Temple and Lehmann bounds for a well behind a barrier in the s wave

In the continuum in three dimensions, H = −∇² + V(r) (ħ = 1, mass ½), with V(r) = 40(r − 3)e^(−r). Bound the lowest level E with ℓ = 0, using N-term polynomials in r times r e^(−4r) or in r² times r e^(−6r²) as reduced radial functions. Errors are relative to the binding energy.

Bounds are rounded outwards (lower ones down, upper ones up), and Temple's parameter ρ is rounded down. Errors and the gap come from the printed numbers.

Temple's bound, E ≥ ⟨H⟩ − σ²/(ρ − ⟨H⟩) with σ² = ⟨H²⟩ − ⟨H⟩², follows from (H − E)(H − ρ) ≥ 0. It needs a ρ above ⟨H⟩ and no higher than the rest of this sector's spectrum. Interval arithmetic shows V ≥ −17.89 − 0.2304/sinh²(1.6r) − 81.0816 sech²(1.6r). That Pöschl–Teller potential, a constant plus α²s(s − 1)/sinh²(αr) − α²b(b + 1) sech²(αr) with α = 1.6, s = 0.9 and b = 5.15, adds −α²(b − s − 2n)² to that constant for n nodes. It therefore has its second level at −17.89 − (1.6·2.25)² ≈ −30.85, so take ρ = −30.85. For reference, node counting gives −60.892226 < E < −60.892225. The tables give the N-term Ritz upper bound, that state's variance and Temple bound, and Lehmann's lower bound. Brackets give errors from the middle of the node count's interval.

For u = r e^(−4r), Hu/u = 8/r − 16 − 120e^(−r) + 40r e^(−r). ⟨1/r⟩ = 4, ⟨e^(−r)⟩ = 512/729 ≈ 0.702332 and ⟨r e^(−r)⟩ = 512/2187 ≈ 0.234111, so ⟨H⟩ ≈ −58.9154. The square is 64/r² − 256/r + 256 − 1920e^(−r)/r + 4480e^(−r) − 1280r e^(−r) + 14400e^(−2r) − 9600r e^(−2r) + 1600r²e^(−2r), so ⟨H²⟩ ≈ 2048.00 − 1024.00 + 256.00 − 6068.15 + 3146.45 − 299.66 + 7372.80 − 1474.56 + 98.30 ≈ 4055.2 and σ² ≈ 584.2. Temple subtracts 584.2/28.07 ≈ 20.81.
With u normalized and ru added, the matrices of 1, H and H² are S ≈ [[1, 0.375], [0.375, 0.1875]], H ≈ [[−58.9154, −21.9313], [−21.9313, −9.1737]] and G ≈ [[4055.18, 1181.33], [1181.33, 526.733]]. From the unrounded entries, Ritz's equation is λ² + 80.4662λ + 1269.11 ≈ 0. Lehmann's bound, the best Temple bound in the span, is the root below ρ of det(G − ρH − λ(H − ρS)), here λ² − 323.271λ − 23702.7 ≈ 0.
N | Ritz | its σ² | its Temple bound | Lehmann
1 | −58.9 (3.3%) | 584 | −79.8 (31%) | −79.8 (31%)
2 | −58.9 (3.3%) | 645.3 | −82.0 (35%) | −61.59 (1.1%)
3 | −60.31 (0.96%) | 105 | −63.9 (4.9%) | −61.04 (0.24%)
4 | −60.8367 (0.091%) | 7.60 | −61.10 (0.34%) | −60.978 (0.14%)
6 | −60.87707 (0.025%) | 15.103 | −61.39 (0.82%) | −60.944 (0.085%)
8 | −60.89130 (0.0015%) | 0.269 | −60.9003 (0.013%) | −60.8943 (0.0034%)
At N = 8 (50 ms), the Ritz state's innermost 1% of probability carries 61% of σ², and its outermost 1% carries 18%. The node count's ρ = −29.4 would take Lehmann's bound to −60.8940 (0.0029%).

For u = r e^(−6r²), Hu/u = 36 − 144r² − 120e^(−r) + 40r e^(−r). ⟨r²⟩ = 1/8 = 0.125, ⟨e^(−r)⟩ ≈ 0.728698 and ⟨r e^(−r)⟩ ≈ 0.224047, so ⟨H⟩ ≈ −60.4819. The square is 1296 − 10368r² + 20736r⁴ − 8640e^(−r) + 2880r e^(−r) + 34560r²e^(−r) − 11520r³e^(−r) + 14400e^(−2r) − 9600r e^(−2r) + 1600r²e^(−2r), so ⟨H²⟩ ≈ 1296.000 − 1296.000 + 540.000 − 6295.955 + 645.256 + 2825.349 − 390.930 + 7782.657 − 1506.759 + 87.165 ≈ 3686.78 and σ² ≈ 28.72. Temple subtracts 28.72/29.63 ≈ 0.9693.
Adding r²u gives S ≈ [[1, 0.125], [0.125, 0.0260417]], H ≈ [[−60.4819, −7.70285], [−7.70285, −1.21706]] and G ≈ [[3686.78, 475.783], [475.783, 68.465]]. From the unrounded entries, Ritz's equation is λ² + 83.1739λ + 1370.50 ≈ 0. Lehmann's is λ² + 64.0907λ + 163.437 ≈ 0.
N | Ritz | its σ² | its Temple bound | Lehmann
1 | −60.481 (0.68%) | 28.72 | −61.46 (0.93%) | −61.46 (0.93%)
2 | −60.53 (0.59%) | 29.2 | −61.52 (1.0%) | −61.44 (0.90%)
3 | −60.868 (0.040%) | 4.70 | −61.03 (0.23%) | −61.02 (0.21%)
4 | −60.868 (0.040%) | 4.41 | −61.02 (0.21%) | −61.00 (0.18%)
6 | −60.8881 (0.0068%) | 1.33 | −60.933 (0.067%) | −60.930 (0.062%)
8 | −60.8909 (0.0022%) | 0.595 | −60.911 (0.031%) | −60.910 (0.029%)
At N = 8 (1.1 s), the Ritz state's innermost 1% of probability carries 40% of σ², and its outermost 1% carries 7%.

With ρ = −30.85, the tables give at best −60.8943 ≤ E ≤ −60.89130, a gap of 0.0049%.